Thermal correlation of the spin-½ XYZ model on the sawtooth chain at T = 20

The infinite sawtooth chain has sites A and B in each cell (x). The bonds are A–A(1), A–B, A–B(−1) and their translates, where a bare letter means cell 0. Each site has Pauli matrices X, Y, Z, and H is the sum of XᵢXⱼ + 2 YᵢYⱼ + 3 ZᵢZⱼ over bonds. Bound ⟨Z₁Z₂⟩, where spin 1 is on A and spin 2 is on A(1), in any equilibrium state at temperature T = 20 that has all of H's symmetries.

Bounds are rounded outwards (lower ones down, upper ones up), unless marked "about". Gaps come from the printed numbers.

In equilibrium no local operator a can lower the free energy, which gives the energy–entropy balance ⟨a†[H,a]⟩/T ≥ ⟨a†a⟩ ln(⟨a†a⟩/⟨aa†⟩). The right side is convex, and so at least its tangent (1 + t)⟨a†a⟩ − c⟨aa†⟩ whenever c ≥ eᵗ.

Number the nearby sites 3 = A(−1), 4 = B, 5 = B(−1), 6 = A(2), 7 = B(1). Then [H, X₁] = −4iZ₁Y₂ − 4iZ₁Y₃ + 6iY₁Z₂ + 6iY₁Z₃ − 4iZ₁Y₄ + 6iY₁Z₄ − 4iZ₁Y₅ + 6iY₁Z₅ and [H, Z₁] = −2iY₁X₂ − 2iY₁X₃ + 4iX₁Y₂ + 4iX₁Y₃ − 2iY₁X₄ + 4iX₁Y₄ − 2iY₁X₅ + 4iX₁Y₅, and so on. Symmetry, with complex conjugation, reduces the averages needed below to m₁ = ⟨Z₁Z₂⟩, m₂ = ⟨X₁X₂⟩, m₃ = ⟨Y₁Y₂⟩, m₄ = ⟨Y₁Y₄⟩, m₅ = ⟨Z₁Z₄⟩, m₆ = ⟨Y₂Y₃⟩, m₇ = ⟨Y₂Y₅⟩, m₈ = ⟨Z₂Z₃⟩, m₉ = ⟨Z₂Z₅⟩, m₁₀ = ⟨X₁X₄⟩, m₁₁ = ⟨X₂X₃⟩ and m₁₂ = ⟨X₂X₅⟩. Each inequality is scaled to whole numbers.

For a lower bound:
a = −iY₂ + X₁Z₂ + iY₁ − Z₁X₂ has ⟨a†a⟩ = 4 − 4m₁ − 4m₂ − 4m₃, ⟨aa†⟩ = 4 + 4m₁ + 4m₂ − 4m₃ and ⟨a†[H,a]⟩ = 32 − 56m₁ − 40m₂ − 48m₃ − 16m₄ − 24m₅ + 16m₆ + 16m₇ + 24m₈ + 24m₉ − 8m₁₀ + 8m₁₁ + 8m₁₂, and with t = 1, c = 11/4 gives 23 + 81m₁ + 85m₂ − 27m₃ − 4m₄ − 6m₅ + 4m₆ + 4m₇ + 6m₈ + 6m₉ − 2m₁₀ + 2m₁₁ + 2m₁₂ ≥ 0.
a = −iY₂ − X₁Z₂ − iY₁ − Z₁X₂ has ⟨a†a⟩ = 4 − 4m₁ + 4m₂ + 4m₃, ⟨aa†⟩ = 4 + 4m₁ − 4m₂ + 4m₃ and ⟨a†[H,a]⟩ = 16 − 40m₁ + 8m₂ − 48m₄ − 24m₅ − 16m₆ − 16m₇ + 24m₈ + 24m₉ − 24m₁₀ − 8m₁₁ − 8m₁₂, and with t = 1, c = 11/4 gives 19 + 85m₁ − 93m₂ + 15m₃ − 12m₄ − 6m₅ − 4m₆ − 4m₇ + 6m₈ + 6m₉ − 6m₁₀ − 2m₁₁ − 2m₁₂ ≥ 0.
The positive operator (1 + Z₂Z₄)(1 + Z₁Z₄) gives 1 + m₁ + 2m₅ ≥ 0.
The positive operator (1 + Y₂Y₄)(1 + Y₁Y₄) gives 1 + m₃ + 2m₄ ≥ 0.
The positive operator (1 + X₂X₄)(1 + X₁X₄) gives 1 + m₂ + 2m₁₀ ≥ 0.
Added with weights 17, 16, 99, 130, 65, these make 989 + 2836m₁ + 22m₂ − 89m₃ + 4m₆ + 4m₇ + 198m₈ + 198m₉ + 2m₁₁ + 2m₁₂ ≥ 0. As no m exceeds 1 in size, m₁ ≥ −377/709, about −0.532.

For an upper bound:
a = X₁X₂ + Y₁Y₂ has ⟨a†a⟩ = 2 − 2m₁, ⟨aa†⟩ = 2 − 2m₁ and ⟨a†[H,a]⟩ = −24m₁ − 4m₂ − 8m₃ − 16m₄ − 24m₅ + 24m₈ + 24m₉ − 8m₁₀, and with t = 0, c = 1 gives −6m₁ − m₂ − 2m₃ − 4m₄ − 6m₅ + 6m₈ + 6m₉ − 2m₁₀ ≥ 0.
a = −iY₂ − X₁Z₂ + iY₁ + Z₁X₂ has ⟨a†a⟩ = 4 + 4m₁ + 4m₂ − 4m₃, ⟨aa†⟩ = 4 − 4m₁ − 4m₂ − 4m₃ and ⟨a†[H,a]⟩ = −32 − 56m₁ − 40m₂ + 16m₃ − 16m₄ − 72m₅ + 16m₆ + 16m₇ − 24m₈ − 24m₉ − 24m₁₀ − 8m₁₁ − 8m₁₂, and with t = 1/4, c = 9/7 gives −51 − 453m₁ − 425m₂ + 23m₃ − 28m₄ − 126m₅ + 28m₆ + 28m₇ − 42m₈ − 42m₉ − 42m₁₀ − 14m₁₁ − 14m₁₂ ≥ 0.
a = −iY₂ + X₁Z₂ − iY₁ + Z₁X₂ has ⟨a†a⟩ = 4 + 4m₁ − 4m₂ + 4m₃, ⟨aa†⟩ = 4 − 4m₁ + 4m₂ + 4m₃ and ⟨a†[H,a]⟩ = −16 − 40m₁ + 8m₂ − 32m₃ − 48m₄ − 72m₅ − 16m₆ − 16m₇ − 24m₈ − 24m₉ − 8m₁₀ + 8m₁₁ + 8m₁₂, and with t = 1/2, c = 5/3 gives −1 − 110m₁ + 98m₂ − 7m₃ − 18m₄ − 27m₅ − 6m₆ − 6m₇ − 9m₈ − 9m₉ − 3m₁₀ + 3m₁₁ + 3m₁₂ ≥ 0.
The positive operator (1 + Z₂Z₄)(1 + Z₁Z₄) gives 1 + m₁ + 2m₅ ≥ 0.
The positive operator (1 + Y₂Y₄)(1 + Y₁Y₄) gives 1 + m₃ + 2m₄ ≥ 0.
Added with weights 26, 2, 9, 316, 69, these make 274 − 1736m₁ + 6m₂ − 184m₄ − 19m₅ + 2m₆ + 2m₇ − 9m₈ − 9m₉ − 163m₁₀ − m₁₁ − m₁₂ ≥ 0. As no m exceeds 1 in size, m₁ ≤ 335/868, about 0.386.

Imposing this for every a on k connected sites, at 12 equally spaced t up to ±0.6875, with stationarity and positive density matrices on k + 1 sites, is a semidefinite program. Gaps are relative to the size of a 14-site cluster's uncertified −0.13.
k | shapes of k sites | unknown averages | m₁ ≥ | m₁ ≤ | gap | time
1 | 2 | 6 | −1.000 | 1.000 | 1538% | 0.5 s
2 | 2 | 15 | −0.358 | 0.027 | 296% | 0.3 s
3 | 4 | 117 | −0.221 | −0.054 | 128% | 5 s

At k = 3, the range is [−1.000, 1.000] without the balance inequalities, [−0.378, −0.037] with only the negative t, [−0.221, −0.050] with only the positive t, and [−0.224, −0.052] with four t up to ±0.5625. Leaving out stationarity changes neither end by as much as 0.001. At other temperatures, with the t spaced to suit, it is [−0.042, −0.031] at T = 80, [−0.094, −0.050] at T = 40, [−0.495, 0.013] at T = 10 and [−0.789, 0.190] at T = 5.